Cluster expansion of a lattice gas on the ABC-stacked triangular lattice: how to share the energy among clusters

The infinite ABC-stacked triangular lattice consists of the integer points (x, y, z) with x − y ≡ z mod 3, with metric R² = x² + xy + y² + 4z². Each site has an occupation n = 0 or 1, and H = Σ V nᵢnⱼ + Σ W nᵢnⱼnₖ − Σ μ nᵢ, counting each pair once, with couplings labelled by symmetry class. W₁ acts on every image of the equilateral triangle (2,−1,0), (0,0,0), (1,1,0) (2 per site). W₂ acts on every image of the triangle (0,0,0), (1,1,0), (1,0,1) (6 per site).

class | R² | example | pairs per site
1 | 3 | (0,0,0) to (1,1,0) | 3
2 | 5 | (0,0,0) to (1,0,1) | 3
3 | 8 | (0,0,0) to (0,2,1) | 3

Bound the ground-state energy per site, E₀, for (V₁, V₂, V₃, W₁, W₂, μ) = (6, 3, 1, 1, −1, 9), (4, 1, −3, −1, 1, 21) and (5, 4, −1, 2, 1, 9).

With spatial averages θ = ⟨n⟩, P = ⟨nᵢnⱼ⟩ and T = ⟨nᵢnⱼnₖ⟩, the energy per site is E = 3V₁P₁ + 3V₂P₂ + 3V₃P₃ + 2W₁T₁ + 6W₂T₂ − μθ. If a cluster's energy ε averages to E over its symmetry images, then E₀ ≥ min ε. Equal shares divide each coefficient by the number of such terms in the cluster. Optimized shares, from a linear program, move weight between terms that are congruent under the lattice's symmetries. Consistent marginals also allow differences of congruent products that are not in H, which average to zero too. Every bound is checked exactly on all states. The clusters need not be nested, and a site's letter also stands for its value.

sites | cluster | terms in θ, P₁, P₂, P₃, T₁, T₂ | states up to symmetry
6 | a (0,0,0), b (1,1,0), c (−1,2,0), d (1,0,1), e (−1,1,1), f (0,2,1) | 6, 6, 6, 3, 2, 6 | 13
8 | a (0,1,−1), b (0,0,0), c (1,1,0), d (−1,2,0), e (1,0,1), f (−1,1,1), g (0,2,1), k (0,1,2) | 8, 6, 12, 3, 2, 12 | 46
10 | a (2,−1,0), b (0,0,0), c (3,0,0), d (1,1,0), e (−1,2,0), f (2,2,0), g (0,3,0), k (1,0,1), l (2,1,1), m (0,2,1) | 10, 15, 9, 6, 7, 12 | 208
13 | a (2,0,−1), b (0,1,−1), c (1,2,−1), d (2,−1,0), e (0,0,0), f (3,0,0), g (1,1,0), k (−1,2,0), l (2,2,0), m (0,3,0), o (1,0,1), p (2,1,1), r (0,2,1) | 13, 18, 18, 12, 8, 24 | 828

The 6-site cluster can be checked by hand. The table below lists its states up to symmetry, with their sums of the terms in θ, P₁, P₂, P₃, T₁, T₂, and their energies.
For (6, 3, 1, 1, −1, 9), equal shares for (θ, P₁, P₂, P₃, T₁, T₂) are (−3/2, 3, 3/2, 1, 1, −1), which gives ε₁ ≥ −2.
For (4, 1, −3, −1, 1, 21), equal shares are (−7/2, 2, 1/2, −3, −1, 1), which gives ε₂ ≥ −15.
For (5, 4, −1, 2, 1, 9), equal shares are (−3/2, 5/2, 2, −1, 2, 1), which gives ε₃ ≥ −4.

abcdef | sums of its terms | 2ε₁ | 2ε₂ | 2ε₃
000000 | 0, 0, 0, 0, 0, 0 | 0 | 0 | 0
000001 | 1, 0, 0, 0, 0, 0 | −3 | −7 | −3
000011 | 2, 1, 0, 0, 0, 0 | 0 | −10 | −1
000111 | 3, 3, 0, 0, 1, 0 | 11 | −11 | 10
001001 | 2, 0, 1, 0, 0, 0 | −3 | −13 | −2
001011 | 3, 1, 2, 0, 0, 1 | 1 | −13 | 6
001100 | 2, 0, 0, 1, 0, 0 | −4 | −20 | −8
001101 | 3, 1, 1, 1, 0, 0 | 2 | −22 | −2
001111 | 4, 3, 2, 1, 1, 1 | 14 | −20 | 15
011011 | 4, 2, 3, 1, 0, 2 | 7 | −19 | 12
011110 | 4, 2, 2, 2, 0, 0 | 10 | −30 | 2
011111 | 5, 4, 4, 2, 1, 3 | 21 | −23 | 27
111111 | 6, 6, 6, 3, 2, 6 | 34 | −22 | 50

For (6, 3, 1, 1, −1, 9), take particles only where y + 2z ≡ 0 mod 4 (4-site cell, space group C2/m). Its moments (θ, P₁, P₂, P₃, T₁, T₂) are (1/4, 0, 0, 1/6, 0, 0), so E₀ ≤ −7/4. The table gives a lowest state of each cluster under equal shares, and its lower bounds. Gaps, in brackets, are relative to the ordering energy (a uniformly random configuration’s energy minus this one’s), 5/2 + 7/4 = 17/4. Consistent marginals gain nothing over optimized shares on these clusters. An entry “same” repeats the bound to its left.

sites | lowest state | equal | optimized
6 | 001100 | −2 (5.9%) | same
8 | 10000011 | −21/8 (21%) | −7/4
10 | 0110001000 | −27/10 (22%) | −15/8 (2.9%)
13 | 0010110000001 | −59/26 (12%) | −15/8 (2.9%)

So E₀ = −7/4. On 8 sites equal shares pick 10000011, which, averaged over the cluster's symmetries, gives ⟨b⟩ = 1/6 but ⟨a⟩ = 1, although these are congruent.

For (4, 1, −3, −1, 1, 21), take vacancies only at (0,0,0), with periods (2,0,−1), (2,−2,1), (0,2,1) (4-site cell, space group R-3m). Its moments are (3/4, 1/2, 1/2, 3/4, 1/4, 1/4), so E₀ ≤ −14. Gaps, in brackets, are relative to the ordering energy, −17/2 + 14 = 11/2. Consistent marginals gain nothing over optimized shares on these clusters.

sites | lowest state | equal | optimized
6 | 011110 | −15 (18%) | same
8 | 10111101 | −61/4 (23%) | −14
10 | 1110111111 | −612/35 (63%) | −14
13 | 1111110111111 | −226/13 (62%) | −14

So E₀ = −14. On 8 sites equal shares pick 10111101, which gives ⟨be⟩ = 1/3 but ⟨ab⟩ = 2/3.

For (5, 4, −1, 2, 1, 9), take particles only at (0,0,0), with periods (2,0,−1), (2,−2,1), (0,2,1) (4-site cell, space group R-3m). Its moments are (1/4, 0, 0, 1/4, 0, 0), so E₀ ≤ −3. Gaps, in brackets, are relative to the ordering energy, 11/4 + 3 = 23/4. Consistent marginals gain nothing over optimized shares on these clusters.

sites | lowest state | equal | optimized
6 | 001100 | −4 (17%) | same
8 | 10011001 | −7/2 (8.7%) | −3
10 | 0010100100 | −37/10 (12%) | −3
13 | 0010010100100 | −49/13 (13%) | −3

So E₀ = −3.

The linear programs for the two largest clusters took 0.1 s on 10 sites and 0.3 s on 13 sites.